Three bosons in a quartic double well, in one dimension

Three bosons (ħ = m = 1) move in the continuum on the whole line, in the potential v(x) = 0.02x⁴ − 0.08x². They have the Rydberg-dressed repulsion w(r) = 0.5/[1 + (r/2)⁶]. E is the lowest level, and E′ the second level.

Bounds, including those on v and orbital energies, are rounded outwards (lower ones down, upper ones up); a tiny safety margin can shift even round values. Gaps come from the printed numbers.

Cutting the line at ±6 with Neumann conditions can only lower E, and v ≥ 23.039 outside. With one, two or three particles out there, their repulsion dropped and the rest bounded as below, the energy is at least 0.490 + 23.039 = 23.529, 0.082 + 2 × 23.039 = 46.160 or 3 × 23.039 = 69.117. So a lower bound for |x| < 6 holds on the whole line, up to 23.529.

Inside the cuts, orbitals 1 to 5 have energies of at least 0.082, 0.417, 0.968, 1.611, 2.334. Dropping w gives E ≥ 3 × 0.082 = 0.246.

A preliminary trial state gives E ≤ 1.21. Bazley's inequality w ≥ P[P(w + c)⁻¹P]⁻¹P − c holds for any projection P and shift c > 0. If P keeps the orbital products with energy under the cutoff 1.21 + 3c, all others stay at or above 1.21, and a finite matrix gives the bound. Projected singly, the pairs in the orbitals (1,1,1), even or odd under exchange, would trade means for harmonic means:
pair | number | ⟨w⟩ | 1/⟨1/(w + 0.2)⟩ − 0.2
(1,1) even | 3 | 0.371 | 0.291
First order is about 0.246 + 3 × 0.371 ≈ 1.359. The cutoff 1.81 keeps eight states and gives 1.178. The best trial state's main configurations in the first eight orbitals have these uncertified weights.
orbitals | energy | in that matrix's lowest state | in the best trial state
(1,1,1) | 3 × 0.082 = 0.246 | 0.8049 | 0.8032
(1,2,2) | 0.082 + 2 × 0.417 = 0.916 | 0.0993 | 0.0996
(1,1,3) | 2 × 0.082 + 0.968 = 1.132 | 0.0956 | 0.0957
(1,2,4) | 0.082 + 0.417 + 1.611 = 2.110 | left out | 0.0006
(1,1,5) | 2 × 0.082 + 2.334 = 2.498 | left out | 0.0003
all others | – | 0.0002 | 0.0006

Rayleigh–Ritz with walls at ±6 gives upper bounds, and gaps are relative to w's effect, 0.956.
c | cutoff | Neumann states | lower | upper | gap | time
0.2 | 1.81 | 8 | 1.178 | 1.206 | 2.9% | 70 ms
0.7 | 3.31 | 20 | 1.1977 | 1.2030 | 0.55% | 60 ms
1.5 | 5.71 | 52 | 1.2011 | 1.2022 | 0.12% | 80 ms
3 | 10.21 | 150 | 1.201885 | 1.201943 | 0.0061% | 0.10 s
5 | 16.21 | 375 | 1.201918 | 1.201933 | 0.0016% | 0.20 s
At the fixed cutoff 10.21, c = 0.15 gives 1.201523, c = 1.5 gives 1.201841, c = 3 gives 1.201885 and c = 3.3 gives only the omitted states' 10.21 − 3 × 3.3 = 0.31. Altogether 1.201918 ≤ E ≤ 1.201933.

The same method encloses the other states.
state | bound without w (inside the cuts) | main orbitals and weight | lower | upper | minus E
second level | 0.581 | (1,1,2), 71% | 1.638596 | 1.638613 | [0.436663, 0.436695]
third level | 0.916 | (1,2,2), 52% | 1.942341 | 1.942362 | [0.740408, 0.740444]

Other repulsions give:
w | E | E′ − E
0.05/[1 + (r/2)⁶] | [0.35797, 0.35799] | [0.34586, 0.34589]
0.125/[1 + (r/2)⁶] | [0.51708, 0.51710] | [0.36329, 0.36333]
0.25/[1 + (r/2)⁶] | [0.76578, 0.76579] | [0.39341, 0.39344]
0.75/[1 + (r/2)⁶] | [1.57292, 1.57296] | [0.44066, 0.44073]